Effective mass along ∇x from the ground state's density, in a tetragonal lattice with space group P4₃22

In the infinite continuum, H = −∇² + (∇²√ρ)/√ρ has ground state √ρ, where

ρ = 1 − 0.25 C₁ − 0.5 C₂
C₁ = cos x + cos y
C₂ = sin x sin z + sin y cos z

The coordinates are the phases of the reciprocal basis vectors, in which ∇² = ∂x² + ∂y² + 0.75∂z². For small k along ∇x the lowest band is φ|k|². Bound φ = m/m*, which is also a mean-field condensate's superfluid fraction at this density.

Bounds are rounded outwards (lower ones down, upper ones up). Percentages come from the printed numbers.

For periodic u, the state √ρ exp(iκ(x + u)) has energy κ²J, where J = ⟨ρ|∇(x + u)|²⟩ is a mean over the cell. The best u is exact to order κ², so φ = min J. Subdividing the cell proves 0.13 ≤ ρ ≤ 1.87, so φ ≥ 0.13. By Cauchy–Schwarz, any conserved current also gives a lower bound. A uniform one gives φ ≥ 1/⟨1/ρ⟩ ≥ 0.74, and straight streamlines (Leggett) the mean of each line's harmonic mean, φ ≥ 0.88. At fixed x, ρ averages to 1 − 0.25 cos x, so the best u(x) gives the harmonic mean of that, φ ≤ 0.969.

Any u has a residual r = ∇·ρ∇(x + u), and correcting it would lower J by exactly ⟨r (−∇·ρ∇)⁻¹ r⟩. Replacing ρ there by its extremes puts the minimum between J − R/0.13 and J − R/1.87, where R = ⟨r (−∇²)⁻¹ r⟩. These ten waves are needed, with −∇²f = tf:

wave | t | mean square
f₁ = sin x | 1 | 1/2
f₂ = cos x sin z | 1.75 | 1/4
f₃ = sin z | 0.75 | 1/2
f₄ = sin x cos y | 2 | 1/4
f₅ = sin x sin y cos z | 2.75 | 1/8
f₆ = cos x cos y sin z | 2.75 | 1/8
f₇ = sin 2x | 4 | 1/2
f₈ = cos 2x sin z | 4.75 | 1/4
f₉ = cos x sin y sin 2z | 5 | 1/8
f₁₀ = sin 2x cos 2z | 7 | 1/4

∇x·∇C₁ = −f₁ and ∇x·∇C₂ = f₂. So u = 0 has r = 0.25 f₁ − 0.5 f₂ and R = 0.25²×(1/2)/1 + 0.5²×(1/4)/1.75 ≈ 0.06696, giving 0.484 ≤ φ ≤ 0.965, which gains nothing from below. Next vary u in f₁ and f₂.

−∇·(C₁∇f₁) = f₄ + f₇
−∇·(C₂∇f₁) = f₅ − f₈
−∇·(C₁∇f₂) = (3/8) f₃ + (7/4) f₆ + (11/8) f₈
−∇·(C₂∇f₂) = (1/2) f₇ + (5/4) f₉ − (7/8) f₁₀

With coefficients c₁ and c₂, J = 1 − 0.25 c₁ + 0.25 c₂ + 0.5 c₁² + 0.4375 c₂². Near its minimum, u = 0.25 f₁ − 0.29 f₂ has J ≈ 0.9330 and
r = 0.0075 f₂ − 0.0271875 f₃ + 0.0625 f₄ + 0.125 f₅ − 0.126875 f₆ − 0.01 f₇ − 0.2246875 f₈ − 0.18125 f₉ + 0.126875 f₁₀.
Then R ≈ 0.00650 (its largest parts being 41% from f₈, 13% from f₉ and 11% from f₆), so 0.883 ≤ φ ≤ 0.930. The best u has the symmetry of ∇x·∇ρ, and all such waves up to a cutoff give:

symmetrized waves in u | J ≤ | φ ≥ | φ ≤ | width/(1 − φ) | time
4 with t ≤ 1.75 | 0.933 | 0.886 | 0.930 | 58% | 1 ms
10 with t ≤ 4 | 0.931 | 0.896 | 0.929 | 44% | 1 ms
23 with t ≤ 7 | 0.9256 | 0.9193 | 0.9252 | 7.8% | 5 ms
51 with t ≤ 11.75 | 0.9247 | 0.9228 | 0.9246 | 2.4% | 1 ms
114 with t ≤ 20 | 0.92435 | 0.92404 | 0.92433 | 0.38% | 7 ms
256 with t ≤ 35.75 | 0.924289 | 0.924254 | 0.924286 | 0.042% | 17 ms
560 with t ≤ 59.75 | 0.9242803 | 0.9242773 | 0.9242801 | 0.0037% | 39 ms

So 1.0819231 ≤ m*/m ≤ 1.0819264. Second order in ρ − 1 gives 1 − 0.06696, which is provably too high, by about 12% of 1 − φ. Along ∇z, φ lies in [0.9394, 0.9395], so that direction is lighter.

Changing the modulation gives:

ρ | second order | certified φ
1 − 0.125 C₁ − 0.25 C₂ | 0.9833 | [0.9828, 0.9829]
1 − 0.5 C₂ | 0.9643 | [0.9619, 0.9620]
1 − 0.25 C₁ | 0.9688 | [0.9676, 0.9677]